Supersymmetric fermions on a graph of eight sites and 13 bonds

Spinless fermions may not occupy both ends of a bond, and the bonds are 1–2, 1–3, 2–3, 2–4, 2–5, 3–5, 3–6, 4–5, 5–6, 5–7, 6–7, 6–8, 7–8. Pᵢ projects on the states with all neighbours of i empty, and H = Σᵢ λᵢ²Pᵢ + Σ λᵢλⱼ(Pᵢc†ᵢcⱼPⱼ + h.c.), the second sum over bonds. Find the lowest eigenvalue E₀, and the particle numbers N at which it occurs, for
  (a) λ = (1, 1, 1, 1, 1, 1, 1, 1)
  (b) λ = (1, 2, 2, 2, 1, 1, 1, 1)
  (c) λ = (1, 1, 1, 1, 1, 1, 1, 2)

(a) Q = Σ λᵢcᵢPᵢ has Q² = 0 and QQ† + Q†Q = H. So H ≥ 0, and Q pairs every state of positive energy with one of the other parity. Counting configurations by N gives Witten's index 1 − 8 + 15 − 6 = 2, so E₀ = 0. With kets listing the occupied sites, created in ascending order, Q|i⟩ = λᵢ|∅⟩ and
  Q|14⟩ = −|1⟩ + |4⟩; Q|15⟩ = −|1⟩ + |5⟩; Q|16⟩ = −|1⟩ + |6⟩; Q|17⟩ = −|1⟩ + |7⟩; Q|18⟩ = −|1⟩ + |8⟩; Q|26⟩ = −|2⟩ + |6⟩; Q|27⟩ = −|2⟩ + |7⟩; Q|28⟩ = −|2⟩ + |8⟩; Q|34⟩ = −|3⟩ + |4⟩; Q|37⟩ = −|3⟩ + |7⟩; Q|38⟩ = −|3⟩ + |8⟩; Q|46⟩ = −|4⟩ + |6⟩; Q|47⟩ = −|4⟩ + |7⟩; Q|48⟩ = −|4⟩ + |8⟩; Q|58⟩ = −|5⟩ + |8⟩
  Q|146⟩ = |14⟩ − |16⟩ + |46⟩; Q|147⟩ = |14⟩ − |17⟩ + |47⟩; Q|148⟩ = |14⟩ − |18⟩ + |48⟩; Q|158⟩ = |15⟩ − |18⟩ + |58⟩; Q|347⟩ = |34⟩ − |37⟩ + |47⟩; Q|348⟩ = |34⟩ − |38⟩ + |48⟩
On N = 1 to 3, Q has the ranks 1, 7, 6, whatever the λ, as rescaling each ket by the product of its λᵢ shows. A sector has as many zero-energy states as configurations, minus the ranks of Q into it and out of it. At N = 2 the number of zero-energy states is 15 − 7 − 6 = 2, such as −|14⟩ + 18|16⟩ − 17|17⟩ − 37|26⟩ + 44|27⟩ − 7|28⟩ + 5|34⟩ − 11|37⟩ + 6|38⟩ + 19|46⟩ − 16|47⟩ + |48⟩. On that state Q gives the coefficients 1 − 18 + 17 on |1⟩, 37 − 44 + 7 on |2⟩, −5 + 11 − 6 on |3⟩, −1 + 5 − 19 + 16 − 1 on |4⟩, 18 − 37 + 19 on |6⟩, −17 + 44 − 11 − 16 on |7⟩, −7 + 6 + 1 on |8⟩, and Q† gives −1 − 18 + 19 on |146⟩, −1 + 17 − 16 on |147⟩, −1 + 1 on |148⟩, 5 + 11 − 16 on |347⟩, 5 − 6 + 1 on |348⟩. All these sums vanish. So E₀ = 0, and it occurs only at N = 2.

(b) Now
  Q|14⟩ = −2|1⟩ + |4⟩; Q|15⟩ = −|1⟩ + |5⟩; Q|16⟩ = −|1⟩ + |6⟩; Q|17⟩ = −|1⟩ + |7⟩; Q|18⟩ = −|1⟩ + |8⟩; Q|26⟩ = −|2⟩ + 2|6⟩; Q|27⟩ = −|2⟩ + 2|7⟩; Q|28⟩ = −|2⟩ + 2|8⟩; Q|34⟩ = −2|3⟩ + 2|4⟩; Q|37⟩ = −|3⟩ + 2|7⟩; Q|38⟩ = −|3⟩ + 2|8⟩; Q|46⟩ = −|4⟩ + 2|6⟩; Q|47⟩ = −|4⟩ + 2|7⟩; Q|48⟩ = −|4⟩ + 2|8⟩; Q|58⟩ = −|5⟩ + |8⟩
  Q|146⟩ = |14⟩ − 2|16⟩ + |46⟩; Q|147⟩ = |14⟩ − 2|17⟩ + |47⟩; Q|148⟩ = |14⟩ − 2|18⟩ + |48⟩; Q|158⟩ = |15⟩ − |18⟩ + |58⟩; Q|347⟩ = |34⟩ − 2|37⟩ + 2|47⟩; Q|348⟩ = |34⟩ − 2|38⟩ + 2|48⟩
On N = 1 to 3, Q has the ranks 1, 7, 6. At N = 2 the number of zero-energy states is 15 − 7 − 6 = 2, such as −2|14⟩ + 18|16⟩ − 14|17⟩ − 47|26⟩ + 55|27⟩ − 8|28⟩ + 8|34⟩ − 22|37⟩ + 6|38⟩ + 38|46⟩ − 26|47⟩ + 2|48⟩. On that state Q gives the coefficients 4 − 18 + 14 on |1⟩, 47 − 55 + 8 on |2⟩, −16 + 22 − 6 on |3⟩, −2 + 16 − 38 + 26 − 2 on |4⟩, 18 − 94 + 76 on |6⟩, −14 + 110 − 44 − 52 on |7⟩, −16 + 12 + 4 on |8⟩, and Q† gives −2 − 36 + 38 on |146⟩, −2 + 28 − 26 on |147⟩, −2 + 2 on |148⟩, 8 + 44 − 52 on |347⟩, 8 − 12 + 4 on |348⟩. All these sums vanish. So E₀ = 0, and it occurs only at N = 2.

(c) Now
  Q|14⟩ = −|1⟩ + |4⟩; Q|15⟩ = −|1⟩ + |5⟩; Q|16⟩ = −|1⟩ + |6⟩; Q|17⟩ = −|1⟩ + |7⟩; Q|18⟩ = −2|1⟩ + |8⟩; Q|26⟩ = −|2⟩ + |6⟩; Q|27⟩ = −|2⟩ + |7⟩; Q|28⟩ = −2|2⟩ + |8⟩; Q|34⟩ = −|3⟩ + |4⟩; Q|37⟩ = −|3⟩ + |7⟩; Q|38⟩ = −2|3⟩ + |8⟩; Q|46⟩ = −|4⟩ + |6⟩; Q|47⟩ = −|4⟩ + |7⟩; Q|48⟩ = −2|4⟩ + |8⟩; Q|58⟩ = −2|5⟩ + |8⟩
  Q|146⟩ = |14⟩ − |16⟩ + |46⟩; Q|147⟩ = |14⟩ − |17⟩ + |47⟩; Q|148⟩ = 2|14⟩ − |18⟩ + |48⟩; Q|158⟩ = 2|15⟩ − |18⟩ + |58⟩; Q|347⟩ = |34⟩ − |37⟩ + |47⟩; Q|348⟩ = 2|34⟩ − |38⟩ + |48⟩
On N = 1 to 3, Q has the ranks 1, 7, 6. At N = 2 the number of zero-energy states is 15 − 7 − 6 = 2, such as −|14⟩ + 54|16⟩ − 53|17⟩ − 109|26⟩ + 149|27⟩ − 20|28⟩ + 8|34⟩ − 44|37⟩ + 18|38⟩ + 55|46⟩ − 52|47⟩ + 2|48⟩. On that state Q gives the coefficients 1 − 54 + 53 on |1⟩, 109 − 149 + 40 on |2⟩, −8 + 44 − 36 on |3⟩, −1 + 8 − 55 + 52 − 4 on |4⟩, 54 − 109 + 55 on |6⟩, −53 + 149 − 44 − 52 on |7⟩, −20 + 18 + 2 on |8⟩, and Q† gives −1 − 54 + 55 on |146⟩, −1 + 53 − 52 on |147⟩, −2 + 2 on |148⟩, 8 + 44 − 52 on |347⟩, 16 − 18 + 2 on |348⟩. All these sums vanish. So E₀ = 0, and it occurs only at N = 2.